12 repelling beads joined by 15 springs into two beads bridged by strands of 2, 2, 2, 4 and 5 springs

Classical beads a to l move in three dimensions. Each of the springs ab, ah, bc, be, bf, bl, cd, de, df, dg, di, gh, ij, jk, kl has the energy r²/2, and each of the 66 pairs of beads adds 1/r, r being their distance. Springs can cross. Enclose the lowest energy E₀.

Bounds are rounded outwards (lower ones down, upper ones up), the best c down, and energies in other dimensions up. Unless stated otherwise, gaps come from the printed bounds.

For any w > 0, 1/r ≥ m(w) − wr²/2 with m = (3/2)w^(1/3), and equality at w = 1/r³. Giving each pair a weight w leaves Σ m(w) plus a quadratic form in the positions, with the matrix Ω = L − L(w), where L is the springs' graph Laplacian and L(w) that of the weights. So Ω ⪰ 0 proves E₀ ≥ Σ m(w).

Equal weights. The degrees are 2, 5, 2, 5, 2, 2, 2, 2, 2, 2, 2, 2, and det(λ − L) = λ(λ − 2)²(λ⁴ − 12λ³ + 48λ² − 75λ + 39)(λ⁵ − 14λ⁴ + 66λ³ − 129λ² + 99λ − 24). Its lowest nonzero root, 0.4564, must cover the eigenvalue 12w of L(w), so w = 0.03803 (rounded down) and E₀ ≥ 33.29.

Paths. There are 15, 25, 20, 6 pairs at graph distances D = 1, 2, 3, 4. Try w = c/D³. By Cauchy–Schwarz a pair's r² is at most D times the sum of r² along a shortest path, so it loads each spring there by c/D², shared equally among such paths. The loads, divided by c, are
bl di: 1 + 5/4 + 7/9 + 3/16 = 3.2153
ab dg: 1 + 5/4 + (9/2)/9 + 3/16 = 2.9375
ij kl: 1 + 2/4 + 6/9 + 2/16 = 2.2917
bc be bf cd de df: 1 + (10/3)/4 + (8/3)/9 + (1/2)/16 = 2.1609
jk: 1 + 2/4 + 3/9 + 2/16 = 1.9583
ah gh: 1 + 2/4 + 3/9 + (3/2)/16 = 1.9271
Loads up to 1 keep Ω ⪰ 0, so c ≈ 0.3110. The unrounded c gives m ≈ 1.0163, 0.5081, 0.3388, 0.2541 and E₀ ≥ 36.24. Testing Ω directly allows c = 0.435, for 40.53.

Free weights. E is convex in the Gram matrix of the beads, so its minimum in 11 dimensions is easy to find, and its unrounded distances give the best w, here rounded down.
pairs | D | r | w | m | r in 3D
ab dg | 1 | 1.628 | 0.231 | 0.9204 | 1.65
ah gh | 1 | 1.285 | 0.471 | 1.1671 | 1.31
bc be bf cd de df | 1 | 1.301 | 0.453 | 1.1520 | 1.23–1.32
bl di | 1 | 1.698 | 0.204 | 0.8830 | 1.72
ij kl | 1 | 1.361 | 0.396 | 1.1015 | 1.38
jk | 1 | 1.278 | 0.478 | 1.1728 | 1.30
ac ae af cg eg fg | 2 | 2.255 | 0.0872 | 0.6652 | 1.89–2.70
ag | 2 | 2.005 | 0.124 | 0.7480 | 2.07
al gi | 2 | 3.067 | 0.0346 | 0.4888 | 3.22
bd | 2 | 1.580 | 0.253 | 0.9487 | 1.64
bh dh | 2 | 2.544 | 0.0607 | 0.5895 | 2.58
bk dj | 2 | 2.831 | 0.044 | 0.5296 | 2.85
ce cf ef | 2 | 1.652 | 0.221 | 0.9069 | 1.19–1.87
ci cl ei el fi fl | 2 | 2.410 | 0.0714 | 0.6223 | 2.02–2.84
ik jl | 2 | 2.264 | 0.0862 | 0.6626 | 2.31
ad bg | 3 | 2.412 | 0.0713 | 0.6220 | 2.48
ak gj | 3 | 4.224 | 0.0132 | 0.3545 | 4.40
bi dl | 3 | 2.632 | 0.0548 | 0.5698 | 2.70
bj dk | 3 | 3.167 | 0.0314 | 0.4732 | 3.20
ch eh fh | 3 | 2.742 | 0.0484 | 0.5466 | 2.27–3.27
cj ck ej ek fj fk | 3 | 3.203 | 0.0304 | 0.4681 | 2.68–3.73
hi hl | 3 | 4.032 | 0.0152 | 0.3716 | 4.20
il | 3 | 2.559 | 0.0596 | 0.5859 | 2.65
ai gl | 4 | 3.813 | 0.018 | 0.3931 | 3.98
aj gk | 4 | 4.517 | 0.0108 | 0.3316 | 4.70
hj hk | 4 | 4.993 | 0.00803 | 0.3004 | 5.20
Ω has the diagonal 0.765, 2.691, 0.226, 2.691, 0.226, 0.226, 0.765, 0.745, 0.917, 0.841, 0.841, 0.917, and exact elimination finds only the positive pivots 0.765, 1.92, 0.106, 0.472, 0.008, 0.007, 0.424, 0.002, 0.174, 0.008, 0.007. So E₀ ≥ 44.77. Weights of 14 digits (0.02 s) give 44.80, and with the best of 150 descents in 3D,
44.80 ≤ E₀ ≤ 45.24.

Relative to the upper bound, the gap is 26% with equal weights, 20% with paths, 10% with the best c and 0.97% with free weights. The relaxed optimum spans 5 dimensions (numerically), with Σx² = 28.2, 7.35, 2.73, 1.36, 1.36 along its principal axes. The trial has Σx² = 31.3, 7.85, 3.19. Of the gap, from unrounded values, 0.4% is the quadratic form Ω, and the tangents lose 99.6%, led by the rows of ce (25.2%), ac (24.1%) and ci (20.0%). The best energies found in 1D (57.66) and in 2D (46.73) obey the same bound.